Lowest level of an octomino with attractive walls

· A B C D
E F G H ·

In the union of these 8 unit squares, a particle has the energy ∫|∇ψ|² + ∮αψ², so that ∂ψ/∂n + αψ = 0 on the boundary. Here α = −1 on every wall. Bound the lowest eigenvalue λ, in the continuum. Also bound s = ∫ψ² over the walls with α = −1, for the normalized ground state.

Bounds are rounded outwards (lower ones down, upper ones up). Gaps and the bounds on s come from the printed numbers.

A constant ψ gives λ ≤ (−1×14)/8 = −7/4. Along a straight run of squares, the energy per unit probability is at least the lowest level of an interval with the same length and end coefficients.

direction | runs | length | α at the ends | level ≥
along x | ABCD, EFGH | 4 | −1, −1 | −1.067
along y | AF, BG, CH | 2 | −1, −1 | −1.440
along y | D, E | 1 | −1, −1 | −2.383

No square's two runs are cheaper than D's, so slicing gives λ ≥ −3.45.

From above, try a piecewise bilinear ψ with these corner values:

 ·  4  2  2  6 16
16  4  1  1  4 16
16  6  2  2  4  ·

Summed over A to H, ∫|∇ψ|² = (40 + 6 + 88 + 736 + 736 + 88 + 6 + 40)/6 = 290 and ∫ψ² = (292 + 84 + 424 + 4336 + 4336 + 424 + 84 + 292)/36 = 856/3. The integral of ψ² is 1088 where α = −1. So λ ≤ −1197/428 ≤ −2.796.

Hersch's method gives each shared edge its own number p, and adds p∫ψ² over that edge to the energy on one side and −p∫ψ² on the other, which changes nothing in total. Each square then separates into intervals with these Robin coefficients at their ends (α at walls), and λ is at least the lowest square's level. The table gives each interval's two coefficients and its ground state, with rounded constants and coordinates measured within the square, and adds up the exact levels, each rounded down.

square | x ends: ground state | y ends: ground state | level ≥
A | (−1, 0.56): cosh(1.08(1−x) + 0.58) | (−0.78, −1): cosh(1.45y − 0.60) | −1.159 − 2.101 = −3.260
B | (−0.56, −0.97): cosh(1.35x − 0.44) | (0, −1): cosh(1.20y) | −1.819 − 1.440 = −3.259
C | (0.97, −1.44): cosh(1.47x + 0.79) | (0.78, −1): cosh(1.04y + 0.98) | −2.166 − 1.074 = −3.240
D | (1.44, −1): sinh(0.937x + 0.78) | (−1, −1): cosh(1.54y − 0.77) | −0.879 − 2.383 = −3.262
E | (−1, 1.44): sinh(0.937(1−x) + 0.78) | (−1, −1): cosh(1.54y − 0.77) | −0.879 − 2.383 = −3.262
F | (−1.44, 0.97): cosh(1.47(1−x) + 0.79) | (−1, 0.78): cosh(1.04(1−y) + 0.98) | −2.166 − 1.074 = −3.240
G | (−0.97, −0.56): cosh(1.35(1−x) − 0.44) | (−1, 0): cosh(1.20(1−y)) | −1.819 − 1.440 = −3.259
H | (0.56, −1): cosh(1.08x + 0.58) | (−1, −0.78): cosh(1.45(1−y) − 0.60) | −1.159 − 2.101 = −3.260

Hence λ ≥ −3.262, set by D and E. Subdividing tightens this. Each row below uses the optimal p on its grid for the lower bound, and Rayleigh–Ritz with piecewise biquadratic functions for the upper one. Graded parts grow as 1:3:5:… from both ends.

parts per side | numbers p | functions | lower | upper | gap/(−upper) | time
1 | 9 | 47 | −3.259 | −3.220 | 1.2% | 7 ms
2 equal | 50 | 157 | −3.241 | −3.226 | 0.46% | 10 ms
4 graded | 228 | 569 | −3.2330 | −3.2290 | 0.12% | 20 ms
8 graded | 968 | 2161 | −3.2305 | −3.2294 | 0.034% | 80 ms
16 graded | 3984 | 8417 | −3.22979 | −3.22952 | 0.0084% | 0.3 s

If α = −1 is changed to β, the old ground state shows that the new level is at most −3.22952 + (β + 1)s.

β | lower | upper | hence
−1.5 | −6.0756 | −6.0750 | s ≤ 5.70
−1.1 | −3.7372 | −3.7367 | s ≤ 5.08
−0.9 | −2.7546 | −2.7541 | s ≥ 4.74
−0.5 | −1.1943 | −1.1940 | s ≥ 4.07

The best biquadratic trial state has s = 4.91, with 21.7% along the left of E, 21.7% along the right of D, 15.2% along the bottom of EFGH, 15.2% along the top of ABCD and 26.1% along the other four (rounding makes the sum 99.9%).